3-state Potts model on the square bilayer, with J₁, J₁′, J₂ and J₂′

The infinite square bilayer consists of the integer points (x, y, z) with z = 0 or 1, with metric R² = x² + y² + z². Each site has one of 3 colours s, and H = Σ J δ(sᵢ, sⱼ), counting each pair once, with couplings labelled by symmetry class.

class | R² | example | pairs per site
1 | 1 | (0,0,0) to (1,0,0), Δz = 0 | 2
1′ | 1 | (0,0,0) to (0,0,1), Δz = ±1 | 1/2
2 | 2 | (0,0,0) to (1,0,1), Δz = ±1 | 2
2′ | 2 | (0,0,0) to (1,1,0), Δz = 0 | 2

Bound the ground-state energy per site, E₀, for (J₁, J₁′, J₂, J₂′) = (8, −7, 3, 6), (6, 6, 1, 2), (4, 3, −1, 2) and (3, 1, 1, 1).

With spatial averages P = ⟨δ(sᵢ, sⱼ)⟩, the energy per site is E = 2J₁P₁ + (1/2)J₁′P₁′ + 2J₂P₂ + 2J₂′P₂′. An inequality that holds in every state of a small cluster can be averaged over all the cluster's symmetry images. That makes it a linear constraint on these moments in any configuration, periodic or not. Below, a, b, c, … are the values on a cluster's sites, in order, and brackets give the classes of their pairs. Each step adds a constraint that the last optimum violates, and minimizes E again. The steps were picked from a wider search, with the final certificate known.

For (8, −7, 3, 6), E = 16P₁ − (7/2)P₁′ + 6P₂ + 12P₂′. Term by term, E ≥ −7/2 at the moments (P₁, P₁′, P₂, P₂′) = (0, 1, 0, 0).
On the square a (0,0,0), b (1,0,0), c (0,1,0), d (1,1,0) [ab, ac, bd, cd in class 1; ad, bc in 2′], unit weights give ⟨Σ N²⟩ = 4 + 8P₁ + 4P₂′ ≥ 4+1+1, or L₁ = −1 + 4P₁ + 2P₂′ ≥ 0. Here N is the total weight of the sites of one colour, and 3 integers with a given sum have the least Σ N² when as equal as possible. It was −1 at the last optimum; now linear programming gives E ≥ 1/2 at (1/4, 1, 0, 0).
On the regular tetrahedron a (0,0,0), b (1,1,0), c (1,0,1), d (0,1,1) [ac, ad, bc, bd in 2; ab, cd in 2′], unit weights give ⟨Σ N²⟩ = 4 + 8P₂ + 4P₂′ ≥ 4+1+1, or L₂ = −1 + 4P₂ + 2P₂′ ≥ 0. It was −1; now E ≥ 2 at (1/4, 1, 1/4, 0).
The certificate is E − 2 = 4L₁ + (3/2)L₂ + (7/2)(1 − P₁′) + P₂′, in which no term is negative. From above, a search of periodic cells suggests colour 1 at (0,0,0), (0,0,1); colour 2 at (1,0,0), (1,0,1); otherwise colour 3, with periods (2,0,0), (0,2,0) (8-site cell). Per cell 4 of 16, 4 of 4, 4 of 16 and 0 of 16 pairs are alike, which matches the optimum, so E₀ = 2.
Relative to the ordering energy (a uniformly random configuration’s energy minus this one’s), 61/6 − 2 = 49/6, the gap went 67%, 18%, 0, and dropping one constraint reopens it to 49% (L₁) or 18% (L₂). For general couplings the multipliers are J₁/2 on L₁, J₂/2 on L₂, −J₁′/2 on (1 − P₁′) and 2J₂′ − J₁ − J₂ on P₂′. Varying J₁′ alone, the proof holds for J₁′ ≤ 0. Above 0 the structure is beaten by colour 1 at (0,0,0), (1,1,1); colour 2 at (1,0,0), (0,1,1); otherwise colour 3, with periods (2,0,0), (0,2,0) (8-site cell), with moments (1/4, 0, 1/4, 0).

For (6, 6, 1, 2), E = 12P₁ + 3P₁′ + 2P₂ + 4P₂′. With L₁ and L₂, E ≥ 2 at (0, 0, 0, 1/2).
On the square a (0,0,0), b (1,0,0), c (0,0,1), d (1,0,1) [ab, cd in 1; ac, bd in 1′; ad, bc in 2], unit weights give ⟨Σ N²⟩ = 4 + 4P₁ + 4P₁′ + 4P₂ ≥ 4+1+1, or L₃ = −1 + 2P₁ + 2P₁′ + 2P₂ ≥ 0. It was −1; now E ≥ 3 at (0, 0, 1/2, 1/2).
The certificate is E − 3 = 2L₁ + L₃ + 2P₁ + P₁′. Take colour 1 where x − y − z ≡ 0 mod 3; colour 2 for 2; otherwise colour 3 (6-site cell). Per cell 0 of 12, 0 of 3, 6 of 12 and 6 of 12 pairs are alike, which matches the optimum, so E₀ = 3.
Relative to the ordering energy, 7 − 3 = 4, the gap went 25%, 0, and dropping one constraint reopens it to 50% (L₁) or 25% (L₃). The simpler choice of colour 1 at (0,0,1); colour 2 at (0,0,0); otherwise colour 3, with periods (1,1,0), (1,−1,0) (4-site cell) has moments (0, 1/2, 0, 1), so the certificate's nonzero terms are L₁ = 1 and P₁′ = 1/2, and it lies 2·1 + 1/2 = 5/2 above the lower bound.

For (4, 3, −1, 2), E = 8P₁ + (3/2)P₁′ − 2P₂ + 4P₂′. With L₁ to L₃, E ≥ 0 at (0, 0, 1, 1/2).
On (1,0,0), (0,1,0), (0,0,1) [ac, bc in 2; ab in 2′], weights 1, 1, −1 give ⟨Σ N²⟩ = 3 − 4P₂ + 2P₂′ ≥ 1, or L₄ = 1 − 2P₂ + P₂′ ≥ 0. It was −1/2; now E ≥ 1/2 at (0, 0, 3/4, 1/2).
The certificate is E − 1/2 = (3/2)L₁ + L₄ + 2P₁ + (3/2)P₁′. Take colour 1 at (0,0,0), (1,0,1); colour 2 at (1,1,0), (0,1,1); otherwise colour 3, with periods (2,0,0), (0,2,0) (8-site cell). Per cell 0 of 16, 0 of 4, 12 of 16 and 8 of 16 pairs are alike, which matches the optimum, so E₀ = 1/2.
Relative to the ordering energy, 23/6 − 1/2 = 10/3, the gap went 15%, 0, and dropping one constraint reopens it to 45% (L₁) or 15% (L₄). As P₂ = 3/4 + (1/4)L₁ − (1/2)L₄ − P₁, any configuration within ε of E₀ has 3/4 − (1/2)ε ≤ P₂ ≤ 3/4 + (1/6)ε.

For (3, 1, 1, 1), E = 6P₁ + (1/2)P₁′ + 2P₂ + 2P₂′. With L₁ to L₄, E ≥ 5/4 at (0, 1/2, 0, 1/2).
The certificate is E − 5/4 = L₁ + (1/4)L₃ + (3/2)P₁ + (3/2)P₂. Take colour 1 at (0,0,0), (1,1,1); colour 2 at (1,1,0), (0,0,1); otherwise colour 3, with periods (2,0,0), (0,2,0) (8-site cell). Per cell 0 of 16, 2 of 4, 0 of 16 and 8 of 16 pairs are alike, which matches the optimum, so E₀ = 5/4.
Relative to the ordering energy, 7/2 − 5/4 = 9/4, dropping one constraint reopens the gap to 28% (L₁) or 11% (L₃). For general couplings the multipliers are J₂′ on L₁, J₁′/4 on L₃, (4J₁ − J₁′ − 8J₂′)/2 on P₁ and (4J₂ − J₁′)/2 on P₂. Varying J₁′ alone, the proof holds for 0 ≤ J₁′ ≤ 4. Below 0 the structure is beaten by colour 1 where x − y ≡ 0 mod 3; colour 2 for 1; otherwise colour 3 (6-site cell), with moments (0, 1, 0, 1/2). Above 4 it is beaten by colour 1 at (0,0,0), (1,1,1); colour 2 at (1,0,0), (0,1,1); otherwise colour 3, with periods (2,0,0), (0,2,0) (8-site cell), with moments (1/4, 0, 1/4, 0).

The searches whose results were kept took 0.3 s.